Positive operators on three qubits: is AB + BA ≥ 0?

X, Y, Z are Pauli matrices, and a string is a product of them. Show that A and B are nonnegative, and decide whether AB + BA ≥ 0, as it would be for numbers.
  (a) A = 9 + 4Z₂ − 3X₃ + 2Z₁Z₃; B = 4 − 2X₂ − 3Z₁Z₂
  (b) A = 4 + Z₂ − X₃ + 2Z₁Z₃; B = 5 − 4X₂ − 3Z₁Z₂
  (c) A = 7 − Z₂ − 2X₃ + 4Z₁Z₃; B = 5 + 4X₂ − 3Z₁Z₂
  (d) A = 8 + 3Z₂ + 4X₃ + 3Z₁Z₃; B = 6 + 4X₂ − Z₁Z₂

Bounds are rounded outwards (lower ones down, upper ones up).

(a) A sum Σ aP of mutually anticommuting strings squares to Σ a², so it is at least −√(Σ a²). Splitting the terms into such groups,
  −3X₃ + 2Z₁Z₃ ≥ −√(9 + 4) = −√13
  4Z₂ ≥ −4
and A ≥ 5 − √13 ≥ 1.39. Likewise
  −2X₂ − 3Z₁Z₂ ≥ −√(4 + 9) = −√13
and B ≥ 4 − √13 ≥ 0.39. If A and B commuted, that would settle it. But AB − BA = −16iY₂.

Anticommuting pairs drop out of the symmetric product: AB + BA = 72 − 24Z₁ + 32Z₂ + 12X₂X₃ + 18Z₁Z₂X₃ − 24X₃ − 8Z₁X₂Z₃ − 12Z₂Z₃ + 16Z₁Z₃ − 36X₂ − 54Z₁Z₂. The question is whether M = AB + BA = 72 + 2H is nonnegative, where H = −12Z₁ + 16Z₂ + 6X₂X₃ + 9Z₁Z₂X₃ − 12X₃ − 4Z₁X₂Z₃ − 6Z₂Z₃ + 8Z₁Z₃ − 18X₂ − 27Z₁Z₂.

Take these blocks side by side (unnormalized, with Z = 1 on ↑):
  |↑↑⟩ + |↑↓⟩ on sites 1 and 2, with ⟨Z₁⟩ = ⟨X₂⟩ = ⟨Z₁X₂⟩ = 1, ⟨Z₂⟩ = ⟨Z₁Z₂⟩ = 0
  |↑⟩ + 2|↓⟩ on site 3, with ⟨X₃⟩ = 4/5, ⟨Z₃⟩ = −3/5
A term's mean is the product of its parts' means in the blocks. This gives ⟨H⟩ = −12 + 6·(4/5) − 12·(4/5) − 4·(−3/5) + 8·(−3/5) − 18 = −186/5 = −37.2. Then ⟨M⟩ = 72 + 2·(−37.2) = −2.4, so the inequality is false. M's least eigenvalue (uncertified) is about −2.425.

(b) Grouping the terms,
  −X₃ + 2Z₁Z₃ ≥ −√(1 + 4) = −√5
  Z₂ ≥ −1
and A ≥ 3 − √5 ≥ 0.76. Likewise
  −4X₂ − 3Z₁Z₂ ≥ −√(16 + 9) = −5
and B ≥ 0. But AB − BA = −8iY₂.

Now AB + BA = 40 − 6Z₁ + 10Z₂ + 8X₂X₃ + 6Z₁Z₂X₃ − 10X₃ − 16Z₁X₂Z₃ − 12Z₂Z₃ + 20Z₁Z₃ − 32X₂ − 24Z₁Z₂. The question is whether M = AB + BA = 40 + 2H is nonnegative, where H = −3Z₁ + 5Z₂ + 4X₂X₃ + 3Z₁Z₂X₃ − 5X₃ − 8Z₁X₂Z₃ − 6Z₂Z₃ + 10Z₁Z₃ − 16X₂ − 12Z₁Z₂.

Take these blocks side by side:
  |↑↑⟩ + |↑↓⟩ on sites 1 and 2, with ⟨Z₁⟩ = ⟨X₂⟩ = ⟨Z₁X₂⟩ = 1, ⟨Z₂⟩ = ⟨Z₁Z₂⟩ = 0
  |↑⟩ + 4|↓⟩ on site 3, with ⟨X₃⟩ = 8/17, ⟨Z₃⟩ = −15/17
This gives ⟨H⟩ = −3 + 4·(8/17) − 5·(8/17) − 8·(−15/17) + 10·(−15/17) − 16 = −361/17 ≤ −21.2352. Then ⟨M⟩ = 40 + 2·(−361/17) = −42/17 ≤ −2.4705, so the inequality is false. M's least eigenvalue is about −2.484.

(c) Grouping the terms,
  −2X₃ + 4Z₁Z₃ ≥ −√(4 + 16) = −2√5
  −Z₂ ≥ −1
and A ≥ 6 − 2√5 ≥ 1.52. Likewise
  4X₂ − 3Z₁Z₂ ≥ −√(16 + 9) = −5
and B ≥ 0. But AB − BA = −8iY₂.

Now AB + BA = 70 + 6Z₁ − 10Z₂ − 16X₂X₃ + 12Z₁Z₂X₃ − 20X₃ + 32Z₁X₂Z₃ − 24Z₂Z₃ + 40Z₁Z₃ + 56X₂ − 42Z₁Z₂. The question is whether M = AB + BA = 70 + 2H is nonnegative, where H = 3Z₁ − 5Z₂ − 8X₂X₃ + 6Z₁Z₂X₃ − 10X₃ + 16Z₁X₂Z₃ − 12Z₂Z₃ + 20Z₁Z₃ + 28X₂ − 21Z₁Z₂.

Take these blocks side by side:
  3|↓↑⟩ − 4|↓↓⟩ on sites 1 and 2, with ⟨Z₁⟩ = −1, ⟨X₂⟩ = −24/25, ⟨Z₂⟩ = −7/25, ⟨Z₁X₂⟩ = 24/25, ⟨Z₁Z₂⟩ = 7/25
  3|↑⟩ + |↓⟩ on site 3, with ⟨X₃⟩ = 3/5, ⟨Z₃⟩ = 4/5
This gives ⟨H⟩ = 3·(−1) − 5·(−7/25) − 8·(−24/25)·(3/5) + 6·(7/25)·(3/5) − 10·(3/5) + 16·(24/25)·(4/5) − 12·(−7/25)·(4/5) + 20·(−1)·(4/5) + 28·(−24/25) − 21·(7/25) = −35.768. Then ⟨M⟩ = 70 + 2·(−35.768) = −1.536, so the inequality is false. M's least eigenvalue is about −1.594.

(d) Grouping the terms,
  4X₃ + 3Z₁Z₃ ≥ −√(16 + 9) = −5
  3Z₂ ≥ −3
and A ≥ 0. Likewise
  4X₂ − Z₁Z₂ ≥ −√(16 + 1) = −√17
and B ≥ 6 − √17 ≥ 1.87. But AB − BA = 24iY₂.

Now AB + BA = 96 − 6Z₁ + 36Z₂ + 32X₂X₃ − 8Z₁Z₂X₃ + 48X₃ + 24Z₁X₂Z₃ − 6Z₂Z₃ + 36Z₁Z₃ + 64X₂ − 16Z₁Z₂. The question is whether M = AB + BA = 96 + 2H is nonnegative, where H = −3Z₁ + 18Z₂ + 16X₂X₃ − 4Z₁Z₂X₃ + 24X₃ + 12Z₁X₂Z₃ − 3Z₂Z₃ + 18Z₁Z₃ + 32X₂ − 8Z₁Z₂.

Take these blocks side by side:
  |↑↑⟩ − 2|↑↓⟩ on sites 1 and 3, with ⟨Z₁⟩ = 1, ⟨X₃⟩ = ⟨Z₁X₃⟩ = −4/5, ⟨Z₃⟩ = ⟨Z₁Z₃⟩ = −3/5
  |↑⟩ − 3|↓⟩ on site 2, with ⟨X₂⟩ = −3/5, ⟨Z₂⟩ = −4/5
This gives ⟨H⟩ = −3 + 18·(−4/5) + 16·(−3/5)·(−4/5) − 4·(−4/5)·(−4/5) + 24·(−4/5) + 12·(−3/5)·(−3/5) − 3·(−4/5)·(−3/5) + 18·(−3/5) + 32·(−3/5) − 8·(−4/5) = −261/5 = −52.2. Then ⟨M⟩ = 96 + 2·(−52.2) = −8.4, so the inequality is false. M's least eigenvalue is about −8.419.